Size consistency of a 2-RDM bound: one C–H σ bond and one Si–C σ bond of dimethylsilane with its Si–C3 bond stretched to 2.50 Å, far from 4 electrons in 4 orbitals of cyanamide with its C–N3 bond stretched to 1.55 Å

A. Dimethylsilane (C₂H₈Si, SMILES C[SiH2]C, with its heavy atoms numbered from the left), with its Si–C3 bond stretched from 1.90 to 2.50 Å. Bond lengths in Å: C3–H9 1.09. We keep 4 electrons in 4 localized RHF/cc-pVDZ orbitals, and freeze the other 30. Filled in the mean field: 1 = σ(C3–H9), 2 = σ(Si–C3). Empty: 3 = σ*(Si–C3), 4 = σ*(C3–H9).

B. Cyanamide (CH₂N₂, SMILES NC#N, with its heavy atoms numbered from the left), with its C–N3 bond stretched from 1.15 to 1.55 Å. Bond lengths in Å: N1–C 1.32. We keep 4 electrons in 4 localized RHF/6-31G orbitals, and freeze the other 18. Filled in the mean field: 5 = σ(C–N3), 6 = π(C–N3). Empty: 7 = π*(N1–C–N3), 8 = σ*(C–N3).

H = Σ h_pq E_pq + ½ Σ (pq|rs)(E_pq E_rs − δ_qr E_ps), where E_pq = a_p†a_q + b_p†b_q, and a and b annihilate up and down electrons. Our bounds are for this finite model, defined by these rounded integrals, with h_pq = h_qp, (pq|rs) = (qp|rs) = (rs|pq) and all others zero. All energies are in millihartree.
h11 = −2039, h22 = −1593, h33 = −1160, h44 = −1171, h55 = −2380, h66 = −1882, h77 = −1411, h88 = −1699, h12 = −108, h13 = 27, h14 = −128, h23 = 274, h24 = −44, h34 = 39, h56 = −5, h57 = −2, h58 = 156, h67 = −114, h78 = 4
(11|11) = 691, (11|22) = 358, (11|33) = 332, (11|44) = 630, (22|22) = 478, (22|33) = 417, (22|44) = 362, (33|33) = 403, (33|44) = 336, (44|44) = 628, (55|55) = 656, (55|66) = 479, (55|77) = 486, (55|88) = 616, (66|66) = 566, (66|77) = 381, (66|88) = 546, (77|77) = 515, (77|88) = 455, (88|88) = 677
(12|12) = 17, (13|13) = 16, (14|14) = 151, (23|23) = 117, (24|24) = 17, (34|34) = 16, (56|56) = 39, (57|57) = 45, (58|58) = 160, (67|67) = 90, (68|68) = 28, (78|78) = 34
(11|12) = 12, (11|13) = 3, (11|14) = −2, (11|23) = −116, (11|24) = 26, (11|34) = −7, (22|12) = 22, (22|13) = −20, (22|14) = 71, (22|23) = −57, (22|24) = 3, (22|34) = −2, (33|12) = 15, (33|13) = −14, (33|14) = 70, (33|23) = −37, (33|24) = 1, (33|34) = 2, (44|12) = 7, (44|13) = 5, (44|14) = −6, (44|23) = −122, (44|24) = 18, (44|34) = −1, (55|57) = −1, (55|58) = 26, (55|67) = −7, (55|68) = −3, (55|78) = −4, (66|56) = 5, (66|57) = 4, (66|58) = −98, (66|67) = 106, (66|68) = 2, (66|78) = −2, (77|56) = 1, (77|57) = −5, (77|58) = 73, (77|67) = −55, (77|68) = −3, (77|78) = −3, (88|57) = 2, (88|58) = −71, (88|67) = 59, (88|68) = 1, (88|78) = −3
(12|13) = −15, (12|14) = 12, (12|23) = −9, (12|24) = 12, (12|34) = −12, (13|14) = −7, (13|23) = 1, (13|24) = −11, (13|34) = 13, (14|23) = −43, (14|24) = −7, (14|34) = 7, (23|24) = −3, (23|34) = −2, (24|34) = −15, (56|57) = −22, (56|58) = −5, (56|67) = 4, (56|68) = −13, (56|78) = −31, (57|58) = −3, (57|67) = 3, (57|68) = −18, (57|78) = 31, (58|67) = −95, (58|68) = −4, (58|78) = 2, (67|68) = 3, (67|78) = −2, (68|78) = 3

A and B are so far apart that they don't interact, but we treat them as one system, with one electron added, so N = 9. Does the error of a lower bound add over the two, and how cheaply can we bound the energy E of the lowest doublet to within 0.5, using no density matrix that covers a whole molecule? The variational 2-RDM (two-electron reduced density matrix) lower bound, or bootstrap, is a semidefinite program. Its unknowns are the one- and two-body moments (expectation values), and it minimizes ⟨H⟩ under conditions that the true state meets. The moments that it finds, the minimizer, need not be those of any state. They can be taken real, and averaged over spin rotations, the changes of orbitals' signs that leave H unchanged and a common phase of A's orbitals. For an open shell, averaging over rotations makes the program smaller but the bound weaker. We start with the sum rules ⟨N⟩ = 9, ⟨E_pq N⟩ = 9⟨E_pq⟩ and ⟨S²⟩ = ¾, and with ⟨O†O⟩ ≥ 0 for every O that removes two electrons (the P condition), adds two (Q) or moves one (G). At each step we try further conditions, going on to larger ones, up to a limit, if none gains much. We shortlist them by their results, and from that list keep the cheapest that meets the target, or else the cheapest that gains at least half as much as the best.

For orbital 1, say, α1 = a1†a1, β1 = b1†b1, α1′ = 1 − α1, n1 = E11, m1 = 2 − n1, q1 = n1 − 1, S1 is its spin, and z1, s1 and d1 project on zero, single and double occupation. A configuration lists the number of electrons in each orbital. The upper bound comes from a trial state, here the lowest doublet eigenvector, at −10047.41. Its main configurations, with their weights rounded down, are 22002210 93.4%, 20202210 2.5%, 22001211 1.0%, 22000212 0.84%, 02022210 0.72%, 22001121 0.55%. Numbers are computed in floating point unless they are called proved. Proved bounds are rounded outwards. Unproved energies and gains can be off by 1 in their last digit, as we round them so that they add up. Working uses the printed numbers, an expectation value given without working uses the unrounded moments, and a 0 may be a small number rounded.

The best way to share the electrons is A with 4 electrons and spin 0, at −4733.313, and B with 5 electrons and spin ½, at −5314.093. On each alone, P, Q and G leave gaps of 0.96 and 3.59, which add up to 4.55. H has no terms that link A and B, so equally good minimizers can differ in the moments that do, and a difference or violation there may cost no energy.

Step 1. P, Q and G give −10100.17, which leaves a gap of 52.76. We show a few of the moments, rounded, in units of 10⁻³. We mostly pick ones that differ a lot from the trial state's, or that a test below depends on.
moment | meaning | trial state | minimizer
n3 | electrons in σ*(Si–C3) of A | 55 | 574
q7 | excess electrons in π*(N1–C–N3) of B | 9 | −402
s7 | π*(N1–C–N3) of B singly occupied | 989 | 578
m6n8 | holes in π(C–N3) of B times electrons in σ*(C–N3) of B | 9 | 72
m6q7 | holes in π(C–N3) of B times excess electrons in π*(N1–C–N3) of B | 10 | 74
E76² | a pair from π(C–N3) of B to π*(N1–C–N3) of B | 0 | −163
E85E76 | electrons from σ(C–N3) of B to σ*(C–N3) of B and from π(C–N3) of B to π*(N1–C–N3) of B | 102 | 223
Against the trial state, the minimizer changes the terms of H that move no electrons by +9.9. Among the others, it saves most on moving two electrons from σ(C–N3) of B and π(C–N3) of B to π*(N1–C–N3) of B and σ*(C–N3) of B (−23.6), then a pair from π(C–N3) of B to π*(N1–C–N3) of B (−14.6), then an electron from σ(C–N3) of B to σ*(C–N3) of B (−8.3).

From the trial state to the minimizer, A's mean number of electrons goes 4.0000 → 4.4723, its variance 0.0000 → 0.0425 and its squared spin 0.0000 → 0.4383. A's energy changes by +83.29, and B's by −136.05.

At each step we separately build a bound on each molecule's own energy, and may reserve a numbered test for one of them, even if other kinds of test promise more. To find the other numbered tests, we scan thousands of simple inequalities at the minimizer, and pick a few that it breaks, favouring short ones with a large estimated gain.

(1) X = m5 + m6 − q7 − n8, or 5 less the electrons in molecule B, takes integer values, so X² ≥ X.
⟨X⟩ = ⟨m5 + m6 − q7 − n8⟩ = 59 + 93 − (−402) − 82 = 472
⟨X²⟩ = ⟨1 + m5 + m6 + n8 + 2 z5 + 2 z6 − s7 + 2 d8 + 2 m5m6 − 2 m5q7 − 2 m5n8 − 2 m6q7 − 2 m6n8 + 2 q7n8⟩ = 1000 + 59 + 93 + 82 + 2(17) + 2(20) − 578 + 2(28) + 2(49) − 2(21) − 2(93) − 2(74) − 2(72) + 2(−48) = 268
⟨½X(X − 1)⟩ = ½(268) − ½(472) = −102, which is impossible. The trial state gives 0.

(2) X = α7 + β7 + α8 − α5′ − β6′ takes integer values, so X(X − 1) ≥ 0.
⟨½X(X − 1)⟩ = ⟨α5′ + β6′ + α5′β6′ − α5′α7 − α5′β7 − α5′α8 − β6′α7 − β6′β7 − β6′α8 + α7β7 + α7α8 + β7α8⟩ = 30 + 47 + 15 − 17 − 23 − 30 − 37 − 46 − 22 + 10 + 3 + 14 = −56, which is impossible. The trial state gives 6.4.

(3) Let F be the part of H on molecule B.
Diagonalizing it for each number of electrons and spin that can occur there, and rounding down to eighths, shows that F is at least: (0, 0) 0, (1, ½) −2414.125, (2, 0) −4191.75, (2, 1) −3847.375, (3, ½) −5122.625, (3, 3/2) −4552.125, (4, 0) −5517.375, (4, 1) −5328.5, (4, 2) −4805, (5, ½) −5314.125, (5, 3/2) −4958, (6, 0) −4618.875, (6, 1) −4424.25, (7, ½) −3262.875, (8, 0) −1270.
With X = n5 + n6 + n7 + n8 − 5, it follows that F ≥ L = −5314.375 + 203 X. This is a subsystem constraint.
As plain numbers, the minimizer has ⟨F⟩ = −5450.15 and ⟨X⟩ = −0.4723, so ⟨F − L⟩ = −5450.15 + 5314.375 − 203(−0.4723) ≈ −39.9, which is impossible. The trial state gives 0.28.

Erdahl's T1 condition is ⟨O†O + OO†⟩ ≥ 0 for any sum O of products of three annihilators. The three-body terms cancel. T2 is like T1, but for products of a creator followed by two annihilators. T2′ extends T2 by letting each of its two squares add its own single annihilators, on any of the same orbitals, to O. Braces limit O to some orbitals. Three sets in braces give the orbitals for each of O's three factors. Doublet or quartet limits O to that spin. We can ask that a few orbitals have a positive reduced density matrix, with only the electron numbers and spins that the other orbitals can complete. Its higher moments are new unknowns, shared with any other condition on those orbitals. A triangle inequality says that the probabilities of an occupation pattern on three spin orbitals and of its opposite have a nonnegative sum. The Brillouin conditions are ⟨[H, E_pq]⟩ = 0, which holds in any eigenstate.
A condition's cost is its number of Lagrange multipliers: one for an equation or inequality, and r(r + 1)/2 for each spin block with r rows, which makes 6304 for P, Q and G. Its least eigenvalue is that of its matrix at the current minimizer, in the moments' units, with a row for each distinct product of operators. Its gain is the rise in the bound when we add it and solve again. A density matrix has a row for each allowed state. Higher moments are chosen to make the least eigenvalue as large as possible, even where kept conditions share them.
We usually include T1 or T2 on one whole molecule, drawn at random. To search for good orbitals for another condition, we estimate the gains of many choices, solve with up to three of the most promising, and list the best. Other candidates may just take the orbitals of a numbered test. In all we solve with 14 conditions, and list 11.
condition | cost | least eigenvalue | gain
(2) alone | 1 | – | 15.43
(3) alone | 1 | – | 39.43
(1) alone | 1 | – | 42.75
Brillouin conditions | 28 | – | 0.00
density matrices of {2,3,8}, {3,4,8}, {3,5,8} and {5,6,8} | 420 | −2.7 | 12.28
quartet T1 on {1,3,4,5,6,7,8} | 630 | −16 | 6.50
T2′ on {5,6,8}†{5,7}{5,6,8} | 981 | −8.5 | 2.30
all triangle inequalities | 1120 | −42 | 25.35
T1 on {3,5,7}{3,6,7}{2,5,6,8} | 1217 | −42 | 26.14
T2 on {3,5,6,7}†{5,8}{5,6,7,8} | 1386 | −13 | 2.15
T2 on {5,6,7,8} | 2380 | −15 | 3.56
Nothing comes from the Brillouin conditions, since P, Q and G are the same in any orbitals, so that no rotation of the minimizer can lower its energy. We keep (1) alone, and the gap falls to 10.01.

Step 2. The unit is now 10⁻⁴.
moment | meaning | trial state | minimizer
d8 | σ*(C–N3) of B doubly occupied | 96 | 147
q7 | excess electrons in π*(N1–C–N3) of B | 87 | −1706
s7 | π*(N1–C–N3) of B singly occupied | 9894 | 8194
m5m6 | holes in σ(C–N3) of B times holes in π(C–N3) of B | 62 | 403
E85E76 | electrons from σ(C–N3) of B to σ*(C–N3) of B and from π(C–N3) of B to π*(N1–C–N3) of B | 1025 | 1677

A's mean number of electrons goes 4.0000 → 4.2069, its variance 0.0000 → 0.1641 and its squared spin 0.0000 → 0.1516. A's energy changes by +41.03, and B's by −51.04.

(4) An orbital that is empty or doubly occupied acts as a spin ½ (Anderson's pseudospin), which adding a pair flips. W = ¼[(n5 − 1)(n6 − 1) + (E56² + E65²)] is a product of the pseudospins of σ(C–N3) of B and π(C–N3) of B. It is ¼ or −¾ if neither is singly occupied, and otherwise 0. So W ≤ ¼(1 − s6).
⟨¼(1 − s6) − W⟩ = ⟨¼ m5 + ½ z6 − ¼ m5m6 − ½ E65²⟩ = ¼(426) + ½(103) − ¼(403) − ½(141) = −13.25, which is impossible. The trial state gives 50.

(5) W = 3 S7·S8 + 2 S5·S8 vanishes unless σ*(C–N3) of B has an unpaired electron. If only orbital 7 has one too, W ≥ −9/4, and if only 5 has, W ≥ −3/2. If both have, W is 5/4 in the quartet and −5/4 ± ½√7 in the doublets. So, rounding down, W ≥ −(21/8) s8.
⟨(21/8) s8 + 3 S7·S8 + 2 S5·S8⟩ = (21/8)(159) + 3(−143) + 2(−109) ≈ −230, which is impossible. The trial state gives 109. Mixing in 230/339 ≈ 68% of the trial state would repair it, so alone it can close at most that much of the gap.

We solve with 14 conditions, and list 11.
condition | cost | least eigenvalue | gain
(5) alone | 1 | – | 0.39
(3) alone | 1 | – | 8.31
density matrix of {5,6} | 15 | −6.9 | 0.14
(4) for every choice of orbitals | 56 | – | 0.12
quartet T1 on {2,3,5,6,7,8} | 210 | −63 | 1.06
T1 on {5,6,7,8} | 220 | −83 | 4.56
density matrices of {1,3,4}, {5,6,8} and {5,7,8} | 315 | −5.3 | 4.66
(5) for every choice of orbitals | 336 | – | 0.48
T2′ on {5,8}†{5,8}{6,7} | 336 | −71 | 2.85
T2 on {5,7,8}†{5,8}{6,7} | 378 | −70 | 2.88
all triangle inequalities | 1120 | −63 | 0.99
The last addition has cut the gain of all triangle inequalities from 25.35 to 0.99. We keep (3) alone, and the gap falls to 1.70.

Step 3.
moment | meaning | trial state | minimizer
d4 | σ*(C3–H9) of A doubly occupied | 79 | 91
n3 | electrons in σ*(Si–C3) of A | 549 | 1252
s7 | π*(N1–C–N3) of B singly occupied | 9894 | 9399
n3n4 | electrons in σ*(Si–C3) of A times electrons in σ*(C3–H9) of A | 32 | 142
E85E76 | electrons from σ(C–N3) of B to σ*(C–N3) of B and from π(C–N3) of B to π*(N1–C–N3) of B | 1025 | 1679

A's mean number of electrons goes 4.0000 → 4.0728, its variance 0.0000 → 0.0675 and its squared spin 0.0000 → 0.0497. A's energy changes by +13.36, and B's by −15.06.

(6) X = α1′ + β3 − α4 takes integer values, so X(X − 1) ≥ 0.
⟨½X(X − 1)⟩ = ⟨α4 + α1′β3 − α1′α4 − β3α4⟩ = 100 + 30 − 97 − 46 = −13, which is impossible. The trial state gives 2.9.

(7) The spin of σ*(C3–H9) of A can't pair fully with σ(C3–H9) of A and σ*(Si–C3) of A at once. They have spin j ≤ 1, and its product with a spin ½ is at least −(j + 1)/2. So S4·(S1 + S3) ≥ −s4.
⟨s4 + S1·S4 + S3·S4⟩ = 18 + (−14) + (−33) = −29, which is impossible. The trial state gives 0.4.

We solve with 13 conditions, and list 9.
condition | cost | least eigenvalue | gain
(7) alone | 1 | – | 0.12
density matrix of {1,3,4} | 105 | −2.5 | 0.63
(6) for every choice of orbitals | 168 | – | 0.06
quartet T2 on {1,2,4}†{1,3,4}{2,3,4} | 171 | −29 | 0.83
T1 on {5,6,7,8} | 220 | −68 | 0.00
T2′ on {1,2}†{1,2}{3,4} | 336 | −28 | 0.72
T2 on {1,2,4}†{1,2}{3,4} | 378 | −28 | 0.76
quartet T1 on {1,2,3,4,5,7,8} | 630 | −37 | 0.07
T1 on {1,2,3,4,6} | 875 | −85 | 1.11
We keep the density matrix of {1,3,4}, and the gap falls to 1.07.

Step 4.
moment | meaning | trial state | minimizer
m6 | holes in π(C–N3) of B | 109 | 442
z2 | σ(Si–C3) of A empty | 262 | 268
m1m2 | holes in σ(C3–H9) of A times holes in σ(Si–C3) of A | 33 | 105
n3n8 | electrons in σ*(Si–C3) of A times electrons in σ*(C–N3) of B | 20 | 733
E85E76 | electrons from σ(C–N3) of B to σ*(C–N3) of B and from π(C–N3) of B to π*(N1–C–N3) of B | 1025 | 1613
Against the trial state, the minimizer changes the terms of H that move no electrons by +30.17. Among the others, it saves most on moving two electrons from σ(C–N3) of B and π(C–N3) of B to π*(N1–C–N3) of B and σ*(C–N3) of B (−11.24), then a pair from σ(C–N3) of B to σ*(C–N3) of B (−7.81), then an electron from σ(C–N3) of B to σ*(C–N3) of B (−5.17).

A's mean number of electrons goes 4.0000 → 4.0455, its variance 0.0000 → 0.0435 and its squared spin 0.0000 → 0.0348. A's energy changes by +8.454, and B's by −9.528.

(8) The spin of σ*(C3–H9) of A can couple to σ(Si–C3) of A only while that holds one electron, and S2·S4 is −¾ in a singlet and ¼ in a triplet. So S2·S4 ≤ ¼ s2.
⟨¼ s2 − S2·S4⟩ = ¼(9) − 8 = −5.75, which is impossible. The trial state gives 1.

(9) Let F be the part of H on molecule A.
Diagonalizing it for each number of electrons and spin that can occur there shows that F is at least: (0, 0) 0, (1, ½) −2094.5, (2, 0) −3524.125, (2, 1) −3360, (3, ½) −4332.5, (3, 3/2) −3843.25, (4, 0) −4733.375, (4, 1) −4519.625, (4, 2) −3862, (5, ½) −4520.375, (5, 3/2) −3925.25, (6, 0) −3929.625, (6, 1) −3601.875, (7, ½) −2601.875, (8, 0) −654.
With X = n1 + n2 + n3 + n4 − 4 and T = S1 + S2 + S3 + S4, it follows that F ≥ L = −4733.75 − 94 X + 227 X² + 107 T².
As plain numbers, the minimizer has ⟨F⟩ = −4724.86, ⟨X⟩ = 0.0455, ⟨X²⟩ = 0.0455 and ⟨T²⟩ = 0.0348, so ⟨F − L⟩ = −4724.86 + 4733.75 + 94(0.0455) − 227(0.0455) − 107(0.0348) ≈ −0.89, which is impossible. The trial state gives 0.44. So alone it can close at most 0.89/1.33 ≈ 67% of the gap.

We solve with 14 conditions, and list 11.
condition | cost | least eigenvalue | gain
(9) alone | 1 | – | 0.11
density matrix of {2,4} | 15 | −3.8 | 0.02
Brillouin conditions | 28 | – | 0.00
(8) for every choice of orbitals | 56 | – | 0.01
quartet T1 on {1,2,3,4,5,7,8} | 630 | −19 | 0.02
quartet T2 on {1,2,3,4}†{1,3,4,7}{2,3,4,7} | 820 | −22 | 0.66
T1 on {1,2,3,4,6} | 875 | −56 | 0.59
T2 on {1,2,4}†{1,2,3}{2,3,4} | 1074 | −27 | 0.65
T2′ on {1,2,3}†{1,4}{1,2,3,4} | 1110 | −34 | 0.66
all triangle inequalities | 1120 | −19 | 0.03
T2 on {5,6,7,8} | 2380 | −80 | 0.00
We keep quartet T2 on {1,2,3,4}†{1,3,4,7}{2,3,4,7}, and the gap falls to 0.41.

In place of our additions, the density matrices of {1,2,3,4} and {5,6,7,8} would treat each molecule exactly, cost 1888 and leave 0.00. Since H conserves A's number of electrons, we could also fix it with further sum rules, and take the least of the bounds for all possible numbers. For those nearest the trial state's, P, Q and G alone then give −8952.18 for 3, −10052.40 for 4 and −10042.00 for 5.

Our four additions cost 927, and meet the target. Leaving out each addition in turn would lose 10.02, 7.72, 0.22 and 0.66. For comparison, P, Q and G would leave 12.68 with all of T1 at a cost of 15792, or 42.20 with all of T2′ at a cost of 164856.

For the member of the multiplet with Sz = S, which S₊ annihilates, instead of the average over rotations, P, Q and G alone would cost 18200 and leave an energy gap of 36.76.

For the conditions that we kept, the Lagrange multipliers write H as a constant plus terms with nonnegative expectation values (a sum-of-squares certificate, too long to print). Rounding them and the trial state, checking in exact arithmetic and rounding the result outwards proves −10047.82 ≤ E ≤ −10047.40.
Evaluating the certificate in the trial state shows where the remaining gap is, rounded so as to add up: 0.01 in P, 0.03 in Q, 0.08 in G, 0.28 in (3) and 0.01 in the density matrix of {1,3,4}. The other conditions have under 0.01 each.